The best order of 7 unequal ions in a linear harmonic trap

7 classical particles move on the x axis: 5 of kind A (charge q = 1, trap energy 1.5x²) and 2 of kind B (charge q = 4, trap energy x²). A pair at distance r adds qq′/r. Find the order in the ground state, and enclose its energy E₀.

Bounds, including the cost of other orders, are rounded outwards (lower ones down, upper ones up), and the closest rival's energy down and its slack up. Percentages come from the printed bounds.

Clusters first. Write each trap energy as kx²/2. The k total 19, so Lagrange's identity bounds the trap energy below by Σ_pairs kk′r²/38, and each pair can be minimized alone.
pair | number | energy | best r | minimum
AA | 10 | (9/38)r² + 1/r | 1.283 | 1.1693
AB | 10 | (3/19)r² + 4/r | 2.331 | 2.5739
BB | 1 | (2/19)r² + 16/r | 4.236 | 5.6660
So E₀ ≥ 43.09. The sum of a triple's three such pair energies has the minimum (certified as below) AAA 3.914 (×10), AAB 6.617 (×20), BAB 10.839 (×5). Each pair lies in 5 triples, and dividing the total by 5 gives E₀ ≥ 45.13. The 35 clusters of 4, divided by 10, give 46.64. The 21 clusters of 5, divided by 10, give 47.84.

In a fixed order each pair energy is convex in x′ − x, so it lies above its tangent at trial positions, a constant force qq′/r². The particles then decouple. With G the net force on one from the others, minimizing kx²/2 − Gx gives E ≥ E_trial − Σ (kx − G)²/(2k) for that whole order. Take BAAAAAB at −2.5, −1.1, −0.5, 0, 0.5, 1.1, 2.5. For each later particle, a row gives the distance, the pair energy and the force on that particle.
B₁ | 1.4, 2.857, 2.041 | 2, 2, 1 | 2.5, 1.6, 0.64 | 3, 1.333, 0.444 | 3.6, 1.111, 0.309 | 5, 3.2, 0.64
A₂ | 0.6, 1.667, 2.778 | 1.1, 0.909, 0.826 | 1.6, 0.625, 0.391 | 2.2, 0.455, 0.207 | 3.6, 1.111, 0.309
A₃ | 0.5, 2, 4 | 1, 1, 1 | 1.6, 0.625, 0.391 | 3, 1.333, 0.444
A₄ | 0.5, 2, 4 | 1.1, 0.909, 0.826 | 2.5, 1.6, 0.64
A₅ | 0.6, 1.667, 2.778 | 2, 2, 1
A₆ | 1.4, 2.857, 2.041
particle | G | kx | slack
B₁ | −5.074 | −5 | 0.00137
A₂ | −2.47 | −3.3 | 0.115
A₃ | −2.057 | −1.5 | 0.0517
A₄ | 0 | 0 | 0
A₅ | 2.057 | 1.5 | 0.0517
A₆ | 2.47 | 3.3 | 0.115
B₇ | 5.074 | 5 | 0.00137
The rows' pair energies sum to 12.101 + 4.767 + 4.958 + 4.509 + 3.667 + 2.857, and the trap adds 16.880. The minimum for BAAAAAB is therefore in [49.40, 49.74].

trial for BAAAAAB | lower | upper | gap/E₀
equal spacing 0.8 from −2.4, matched to the equilibrium | 15 | 56 | 82%
equilibrium rounded to 0.1 | 49.40 | 49.74 | 0.68%
equilibrium rounded to 0.01 | 49.690 | 49.703 | 0.026%
equilibrium rounded to 0.001 | 49.70109 | 49.70122 | 0.00026%
Measured from the final upper bound, the cluster bounds leave 13%, 9.2%, 6.2% and 3.7%.

The closest rival, ABAAAAB, taken at −2.2, −1.4, −0.4, 0.1, 0.6, 1.1, 2.6, has the unbalanced forces −0.5407, 0.6322, −0.3802, 0.0268, −0.6724, 1.0985, −0.1642, so it can't go below its energy less its slack, 56.607 − 0.457 = 56.15. Certifying all 12 orders (up to reflection) at their equilibria, in interval arithmetic, took 0.05 s.
rank | order | spacings | E, at least
1 | BAAAAAB | 1.44, 0.55, 0.50, 0.50, 0.55, 1.44 | 49.70120
2 | ABAAAAB | 0.83, 0.98, 0.51, 0.50, 0.55, 1.45 | 56.57
3 | AAAAABB | 0.58, 0.50, 0.48, 0.51, 1.01, 1.81 | 57.36
4 | AABAAAB | 0.56, 0.78, 0.86, 0.50, 0.55, 1.45 | 59.84
5 | AAAABAB | 0.57, 0.50, 0.49, 0.85, 0.85, 1.47 | 60.27
6 | AAABAAB | 0.56, 0.50, 0.79, 0.82, 0.55, 1.46 | 60.99
7 | ABAAABA | 0.82, 0.99, 0.51, 0.51, 0.99, 0.82 | 63.79
8 | AABAABA | 0.55, 0.76, 0.86, 0.52, 0.99, 0.80 | 67.42
9 | AAAABBA | 0.56, 0.49, 0.47, 0.82, 1.38, 0.77 | 68.89
10 | AAABABA | 0.56, 0.49, 0.77, 0.85, 1.01, 0.79 | 68.99
11 | AABABAA | 0.54, 0.75, 0.88, 0.88, 0.75, 0.54 | 71.42
12 | AAABBAA | 0.55, 0.48, 0.75, 1.27, 0.73, 0.53 | 73.51
The first equilibrium's energy is at most 49.70121. So 49.70120 ≤ E₀ ≤ 49.70121, and the ground state is BAAAAAB. Any inequivalent order costs at least 6.8 more, about 14% of E₀.